Contact forces on a line: energy bounds for AABBC with masses 2 : 2 : 1

Particles on a continuous line, at zero total momentum, have H = Σpᵢ²/2mᵢ − Σgᵢⱼ δ(xᵢ − xⱼ), with ħ = 1, masses m_A = 2, m_B = 2 and m_C = 1, and couplings g_AA = 1, g_AB = 2, g_AC = 1, g_BB = −1 and g_BC = 2. Like particles are bosons. Bound the bottom E of the spectrum of AABBC, and test its stability.

Bounds given as decimals are rounded outwards (lower ones down, upper ones up), and decimal values of ε down. Percentages come from the printed numbers.

Pairs. If the kinetic energy is shared out as Σaᵢⱼpᵢⱼ², with pᵢⱼ conjugate to xᵢ − xⱼ, each attractive pair contributes at least −g²/4a. With μ the reduced mass, the naive a = 1/(8μ) drops the pairs' overall motion, and Hall and Post's a = (mᵢ + mⱼ)/(2μΣm) does not. Their optimized version also mixes spectators' momenta into each pᵢⱼ (particles are numbered alphabetically). Percentages are gaps to the best upper bound, relative to its size.
The attractive pairs AA, AB, AC and BC get a = (1/8, 1/8, 3/16, 3/16) and E ≥ −2 + 4 × (−8) + 2 × (−4/3) + 2 × (−16/3) = −142/3 (162%), or a = (2/9, 2/9, 1/4, 1/4) and E ≥ −9/8 + 4 × (−9/2) + 2 × (−1) + 2 × (−4) = −233/8 (61%). With p₁₂ = (p₁ − p₂)/2, p₁₃ = (p₁ − p₃)/2 − (5/206)(p₂ + p₅) + (17/206)p₄, p₁₅ = (p₁ − p₅)/2 + (23/154)(p₂ + p₃ + p₄) and p₃₅ = (p₃ − p₅)/2 + (51/298)(p₁ + p₂) + (29/298)p₄, the shares can be a = (0.1429, 0.2859, 0.1733, 0.3448), rounded down, and E ≥ −24.43 (35%).

Orderings. Cut space into the orderings of the particles, and split each contact's g into shares y and y′ for the two orderings that meet there. In one ordering, give the particles numbers u that step up by y from left to right. Completing the squares |∂ᵢΨ + 2mᵢuᵢΨ|², with Σmu shifted to 0, absorbs those shares and leaves the energy ε = −2[Σmu² − (Σmu)²/Σm], so E ≥ min ε. One choice is y = g/2. Another is Barta's, 2mᵢuᵢ = −∂ᵢ ln ψ for ψ = exp(−Σκᵢⱼ|xᵢ − xⱼ|) with κ = μg, and then ε is ψ's local energy. Mirror images are counted together.
Here κ = 1 (AA), 2 (AB), 2/3 (AC), −1 (BB) and 4/3 (BC).
ordering | ε for y = g/2 | 2mu from ψ | its ε
AABBC | −70/9 | −17/3, −11/3, 11/3, 5/3, 4 | −211/9
AABCB | −31 | −17/3, −11/3, 11/3, 4/3, 13/3 | −61/3
AACBB | −10 | −17/3, −11/3, −4/3, 19/3, 13/3 | −27
ABABC | −280/9 | −17/3, −1/3, 1/3, 5/3, 4 | −151/9
ABACB | −253/9 | −17/3, −1/3, 1/3, 4/3, 13/3 | −41/3
ABBAC | −70/9 | −17/3, −1/3, −7/3, 13/3, 4 | −199/9
ABBCA | −85/9 | −17/3, −1/3, −7/3, 8/3, 17/3 | −21
ABCAB | −262/9 | −17/3, −1/3, 0, 5/3, 13/3 | −121/9
ABCBA | −40 | −17/3, −1/3, 0, 1/3, 17/3 | −145/9
ACABB | −85/9 | −17/3, −8/3, −7/3, 19/3, 13/3 | −83/3
ACBAB | −271/9 | −17/3, −8/3, 7/3, 5/3, 13/3 | −55/3
BAABC | −22 | −13/3, −5/3, 1/3, 5/3, 4 | −127/9
BAACB | −175/9 | −13/3, −5/3, 1/3, 4/3, 13/3 | −11
BABAC | −244/9 | −13/3, −5/3, −7/3, 13/3, 4 | −175/9
BACAB | −20 | −13/3, −5/3, 0, 5/3, 13/3 | −97/9
BBAAC | −70/9 | −13/3, −19/3, 7/3, 13/3, 4 | −259/9
Halving is limited by ABCBA, where u = (0, 1, 2, 3, 4) and E ≥ −2[56 − 18²/9] = −40 (121%). Barta's choice is limited by BBAAC, and gives E ≥ −259/9 (59%).

Best shares. Maximizing min ε, with y + y′ ≥ g at each contact, is a convex problem, whose solution is rounded here. The last column compares its multipliers with the orderings' probabilities in the best one-term trial state, each rounded so that they add up to 1.
ordering | y | ε | probability
AABBC | 0.5, 1.56, −0.5, 1.54 | −18.36 | 0.078 / 0.070
AABCB | 0.5, 1.35, 0.27, 0.46 | −18.42 | 0.057 / 0.054
AACBB | 0.5, 0.33, 1.73, −0.5 | −18.34 | 0.043 / 0.034
ABABC | 1.12, 0.44, 0.52, 1.35 | −18.33 | 0.089 / 0.092
ABACB | 0.98, 0.65, 0.56, 0.65 | −18.25 | 0.064 / 0.072
ABBAC | 1.33, −0.5, 1.48, 0.8 | −18.26 | 0.078 / 0.073
ABBCA | 1.33, −0.5, 1.67, 0.2 | −18.31 | 0.052 / 0.049
ABCAB | 1.01, 0.56, 0.44, 0.85 | −18.41 | 0.059 / 0.067
ABCBA | 1.15, 0.33, 0.33, 1.15 | −18.40 | 0.027 / 0.029
ACABB | 0.22, 0.67, 1.66, −0.5 | −18.21 | 0.048 / 0.038
ACBAB | 0.18, 1.44, 0.34, 0.67 | −18.32 | 0.057 / 0.056
BAABC | 0.88, 0.5, 0.76, 1.17 | −18.36 | 0.095 / 0.106
BAACB | 1.02, 0.5, 0.55, 0.83 | −18.35 | 0.064 / 0.082
BABAC | 0.67, 0.33, 1.24, 0.82 | −18.29 | 0.086 / 0.083
BACAB | 0.99, 0.45, 0.45, 0.99 | −18.21 | 0.030 / 0.039
BBAAC | −0.5, 1.67, 0.5, 0.78 | −18.34 | 0.073 / 0.056
So E ≥ −18.42, and with six decimals in y, E ≥ −18.32 (1.3%, 0.1 s).

Upper bounds. The state exp(−Σ c × gap between neighbours) is continuous if each rate c depends only on the two groups that the gap separates, and an ordering then has weight Π1/c, as does its mirror image.
Barta's ψ has c = 17/3 (A|ABBC), 13/3 (B|AABC), 4 (C|AABB), 28/3 (AA|BBC), 6 (AB|ABC), 25/3 (AC|ABB), 32/3 (BB|AAC) and 17/3 (BC|AAB), and the weighted mean of its ε gives E ≤ −17.53. Rates (5.6, 4.9, 3.8, 8.9, 6.7, 8, 9.9, 6.3) give −17.96, and a sum of six such terms gives −18.09 (10 s).

Result. The same method bounds the fragments, whose energies are the break-up thresholds. For the whole cluster, −18.32 ≤ E ≤ −18.09. The thresholds obey E(AABB) ≥ −10.52, E(AABC) ≥ −9.94, E(ABBC) ≥ −8.62 and E(AAB) + E(BC) ≥ −7.08, and the rest are no lower than the last, so AABBC is stable by at least 7.5.